Three quarks of masses 1, 2 and 8 with a Coulomb strength of 1/4

In the 3D continuum (ħ = 1), with no exchange symmetry imposed, H = p₁²/2 + p₂²/4 + p₃²/16 + Σ (rᵢⱼ − 1/(4rᵢⱼ)). Bound the lowest energy E at zero total momentum.

Final and intermediate bounds are rounded outwards (lower ones down, upper ones up), with their coefficients rounded in the safe direction. Gaps come from the printed numbers.

1. Sharing the kinetic energy. Each of these momenta is conjugate to its pair's separation, and is squared using p₁ + p₂ + p₃ = 0:
k₁₂ = 5p₁/8 − 3p₂/8, k₁₂² = 5p₁²/8 + 3p₂²/8 − 15p₃²/64
k₁₃ = 3p₁/4 − p₃/4, k₁₃² = 3p₁²/4 − 3p₂²/16 + p₃²/4
k₂₃ = 2p₂/3 − p₃/3, k₂₃² = −2p₁²/9 + 2p₂²/3 + p₃²/3
The kinetic energy is at least 4k₁₂²/9 + 4k₁₃²/11 + 5k₂₃²/22, term by term:
p₁²: (5/8)(4/9) + (3/4)(4/11) − (2/9)(5/22) = 1/2
p₂²: (3/8)(4/9) − (3/16)(4/11) + (2/3)(5/22) = 1/4
p₃²: −(15/64)(4/9) + (1/4)(4/11) + (1/3)(5/22) = 1/16

2. The pairs. H is at least the sum of three pair Hamiltonians, each its ak² plus its potential. If φu > 0 and Q = r(h − ε)(φu)/φ ≥ 0, then h ≥ ε, by Barta's inequality. The polynomial u is the series solution of Q = 0, cut off and rounded down.
As 4/9 ≥ 1/2.25, pair 12 is at least h/2.25, with h = −∇² − 0.5625/r + 2.25r.
ε = 3.28, φ = exp(−2.6r): Q = −ru″ − (2 − 5.2r)u′ + (4.6375 − 10.04r + 2.25r²)u.
Then u = 1 + 2.318r + 2.127r² + 0.9135r³ gives Q ≥ 0.0015 + 0.001325r + 0.0000425r² + 2.3473r³ − 4.3858r⁴ + 2.0553r⁵ ≥ 0, as 4.3858² ≤ 4·2.3473·2.0553.
As 4/11 ≥ 1/2.75, pair 13 is at least h/2.75, with h = −∇² − 0.6875/r + 2.75r.
ε = 3.64, φ = exp(−2.8r): Q = −ru″ − (2 − 5.6r)u′ + (4.9125 − 11.48r + 2.75r²)u.
Then u = 1 + 2.456r + 2.389r² + 1.087r³ gives Q ≥ 0.0005 + 0.0047r + 0.0038825r² + 2.9297r³ − 5.9091r⁴ + 2.9892r⁵ ≥ 0, as 5.9091² ≤ 4·2.9297·2.9892.
As 5/22 ≥ 1/4.4, pair 23 is at least h/4.4, with h = −∇² − 1.1/r + 4.4r.
ε = 4.52, φ = exp(−3.4r): Q = −ru″ − (2 − 6.8r)u′ + (5.7 − 16.08r + 4.4r²)u.
Then u = 1 + 2.85r + 3.25r² + 1.77r³ gives Q ≥ 0.045r + 0.057r² + 6.477r³ − 14.17r⁴ + 7.788r⁵ ≥ 0, as 14.17² ≤ 4·6.477·7.788.
So E ≥ 3.28/2.25 + 3.64/2.75 + 4.52/4.4 ≥ 3.808.

3. A Gaussian. Take ψ = exp(−(r₁₂² + 2r₁₃² + 3r₂₃²)/2), and read its coefficients as conductances, with Laplacian
L = [3, −1, −2; −1, 4, −3; −2, −3, 5].
With node 3 grounded, its inverse is [4, 1; 1, 3]/11.
The resistances Rᵢⱼ are 5 (12), 4 (13) and 3 (23), over 11. Each component of rᵢⱼ has the variance Rᵢⱼ/2, so ⟨r⟩ = 2√(R/π) and ⟨1/r⟩ = 2/√(πR), while ⟨pᵢ²⟩ = 3Lᵢᵢ/2. The kinetic energy is (3/4)(3 + 4/2 + 5/8) = 135/32, Σ⟨1/r⟩ = 2√(11/π)·(1/√5 + 1/√4 + 1/√3) ≥ 5.7055, and Σ⟨r⟩ = 2(√5 + √4 + √3)/√(11π) ≤ 2.0305.

4. The upper bound. Stretching that state by t gives ⟨H⟩ ≤ 135/(32t²) + 2.0305t − 1.4263/t. At t = 1.46, E ≤ 3.967.

Result: 3.808 ≤ E ≤ 3.967. The gap is 8.0% of the trial state's kinetic energy, (135/32)/1.46² ≈ 1.98. Exact pair levels, which guided each ε, would give 3.913, and a basis of Gaussians gives 3.927 (both uncertified).

Second case. With no exchange symmetry imposed, H = p₁²/2 + p₂²/4 + p₃²/16 + Σ (rᵢⱼ − 1/rᵢⱼ).

1. Sharing the kinetic energy.
k₁₂ = 2p₁/3 − p₂/3, k₁₂² = 2p₁²/3 + p₂²/3 − 2p₃²/9
k₁₃ = 0.8p₁ − p₃/5, k₁₃² = 0.8p₁² − 0.16p₂² + p₃²/5
k₂₃ = 2p₂/3 − p₃/3, k₂₃² = −2p₁²/9 + 2p₂²/3 + p₃²/3
The kinetic energy is at least 0.414k₁₂² + 0.35k₁₃² + 0.252k₂₃², term by term:
p₁²: (2/3)·0.414 + 0.8·0.35 − (2/9)·0.252 = 1/2
p₂²: (1/3)·0.414 − 0.16·0.35 + (2/3)·0.252 = 1/4
p₃²: −(2/9)·0.414 + 0.2·0.35 + (1/3)·0.252 ≤ 1/16

2. The pairs.
As 0.414 ≥ 1/2.42, pair 12 is at least h/2.42, with h = −∇² − 2.42/r + 2.42r.
ε = 0.73, φ = exp(−2.8r): Q = −ru″ − (2 − 5.6r)u′ + (3.18 − 8.57r + 2.42r²)u.
Then u = 1 + 1.59r + 0.898r² gives Q ≥ 0.0022r + 1.706r² − 3.849r³ + 2.173r⁴ ≥ 0, as 3.849² ≤ 4·1.706·2.173.
As 0.35 ≥ 1/2.86, pair 13 is at least h/2.86, with h = −∇² − 2.86/r + 2.86r.
ε = 0.25, φ = exp(−3r): Q = −ru″ − (2 − 6r)u′ + (3.14 − 9.25r + 2.86r²)u.
Then u = 1 + 1.57r + 0.849r² gives Q ≥ 0.0058r + 1.191r² − 3.364r³ + 2.428r⁴ ≥ 0, as 3.364² ≤ 4·1.191·2.428.
As 0.252 ≥ 1/3.97, pair 23 is at least h/3.97, with h = −∇² − 3.97/r + 3.97r.
ε = −1.45, φ = exp(−3.6r): Q = −ru″ − (2 − 7.2r)u′ + (3.23 − 11.51r + 3.97r²)u.
Then u = 1 + 1.615r + 0.8890r² gives Q ≥ 0.00045r + 1.0544r² − 3.8209r³ + 3.5293r⁴ ≥ 0, as 3.8209² ≤ 4·1.0544·3.5293.
So E ≥ 0.73/2.42 + 0.25/2.86 − 1.45/3.97 ≥ 0.023.

3. A Gaussian. Take ψ = exp(−(r₁₂² + 2r₁₃² + 4r₂₃²)/2), and read its coefficients as conductances, with Laplacian
L = [3, −1, −2; −1, 5, −4; −2, −4, 6].
With node 3 grounded, its inverse is [5, 1; 1, 3]/14.
The resistances Rᵢⱼ are 6 (12), 5 (13) and 3 (23), over 14. The kinetic energy is (3/4)(3 + 5/2 + 6/8) = 75/16, Σ⟨1/r⟩ = 2√(14/π)·(1/√6 + 1/√5 + 1/√3) ≥ 6.0493, and Σ⟨r⟩ = 2(√6 + √5 + √3)/√(14π) ≤ 1.9354.

4. The upper bound. Stretching that state by t gives ⟨H⟩ ≤ 75/(16t²) + 1.9354t − 6.0493/t. At t = 1.1, E ≤ 0.504.

Result: 0.023 ≤ E ≤ 0.504. The gap is 12.4% of the trial state's kinetic energy, (75/16)/1.1² ≈ 3.87. Exact pair levels would give 0.122, and a basis of Gaussians gives 0.233 (both uncertified).